Three polarized electrons on a sphere around a monopole

Three polarized electrons move on a continuous sphere of radius R = 0.5 bohr, pierced evenly by seven flux quanta (all Landau levels, no Zeeman term). In units of R and ħ²/mR², and with kinetic momenta π, H = Σ½πᵢ² + ΣV over three pairs, with V = 0.5/r along the chord r. E is the lowest level with L = 9/2.

Bounds are rounded outwards (lower ones down, upper ones up). Gaps come from the printed numbers.

Shells l = 7/2, 9/2, 11/2, 13/2, … have energies 1.75, 6.25, 11.75, 18.25, … This symmetry first occurs in the configuration (7/2)³, and has 1, 4, 4, 3, 2, 8, 3, … multiplets at kinetic energies 5.25, 9.75, 14.25, 15.25, 18.75, 19.75, 21.75, … So r ≤ 2 gives E ≥ 5.25 + 3 × 0.25 = 6.

In Legendre polynomials 1/r = ΣPₖ and r = 4/3 − (4/5)P₁ − (4/21)P₂ − (4/45)P₃ − (4/77)P₄ − … By exchange symmetry and angular momentum J, that state and the first of some other symmetries have these numbers of pairs.
pair | J | ⟨1/r⟩ = ⟨P₀⟩ + ⟨P₁⟩ + … | ⟨r⟩ | L = 9/2 | L = 7/2 | L = 11/2 | L = 5/2
(7/2)², antisymmetric | 0 | 1 − 7/9 + 7/15 − 7/33 + 7/99 + … = 8/15 | 32/17 | 0 | 3/4 | 0 | 0
(7/2)², antisymmetric | 2 | 1 − 17/27 + 49/225 − 1/99 − 7/297 + … ≈ 0.56218 | 1.7974 | 13/42 | 5/12 | 5/6 | 11/6
(7/2)², antisymmetric | 4 | 1 − 23/81 − 7/45 + 101/1089 + 7/891 + … ≈ 0.65303 | 1.5817 | 150/77 | 3/4 | 13/22 | 2/11
(7/2)², antisymmetric | 6 | 1 + 7/27 − 7/45 − 119/1089 − 7/297 + … ≈ 0.96878 | 1.1666 | 49/66 | 13/12 | 52/33 | 65/66
For L = 9/2, first order is 5.25 + 0.5 × (0.1740 + 1.2721 + 0.7192), so E ≤ 6.333. Bazley's V ≥ Π(ΠV⁻¹Π)⁻¹Π, with Π projecting on this configuration, puts 1/⟨r⟩ for ⟨1/r⟩, giving 5.25 + 0.5 × (0.1722 + 1.2316 + 0.6364) ≈ 6.270. The untouched levels start at 9.75, so E ≥ 6.270.

Projecting V + c on all products under a kinetic cut leaves the others above cut − 3c. For example 1/(V + 15.9) ≈ 0.0610 − 0.00168P₁ − 0.00155P₂ − 0.00145P₃ − … Against Rayleigh–Ritz there, relative to the Coulomb shift 1.08:
cut | multiplets | c | lower | upper | gap | time
14.25 | 5 | 2.6 | 6.3228 | 6.3285 | 0.53% | 10 ms
19.75 | 14 | 4.4 | 6.3255 | 6.3276 | 0.19% | 40 ms
26.25 | 33 | 6.6 | 6.32645 | 6.32726 | 0.075% | 70 ms
38.25 | 78 | 10.6 | 6.32680 | 6.32718 | 0.035% | 0.34 s
54.25 | 166 | 15.9 | 6.32696 | 6.32713 | 0.016% | 1.5 s
At the last cut c = 0 would give 6.32572. Altogether 6.32696 ≤ E ≤ 6.32713. In the trial state's main configurations, the projected (and trial) state has weight 0.999 (0.999) in (7/2)³, and its pairs average P₁ ≈ −0.194 (−0.194), P₂ ≈ −0.120 (−0.120) and P₃ ≈ 0.035 (0.035).

The same method encloses those other symmetries' lowest levels.
symmetry | first in | first order | lowest level | against E
L = 7/2 | (7/2)³ | 5.25 + 0.5 × (0.4000 + 0.2342 + 0.4898 + 1.0495) ≈ 6.337 | [6.33075, 6.33115] | 0.00362 to 0.00419 above
L = 11/2 | (7/2)³ | 5.25 + 0.5 × (0.4685 + 0.3859 + 1.5266) ≈ 6.441 | [6.43181, 6.43236] | 0.10468 to 0.10540 above
L = 5/2 | (7/2)³ | 5.25 + 0.5 × (1.0307 + 0.1187 + 0.9541) ≈ 6.302 | [6.29615, 6.29652] | 0.03044 to 0.03098 below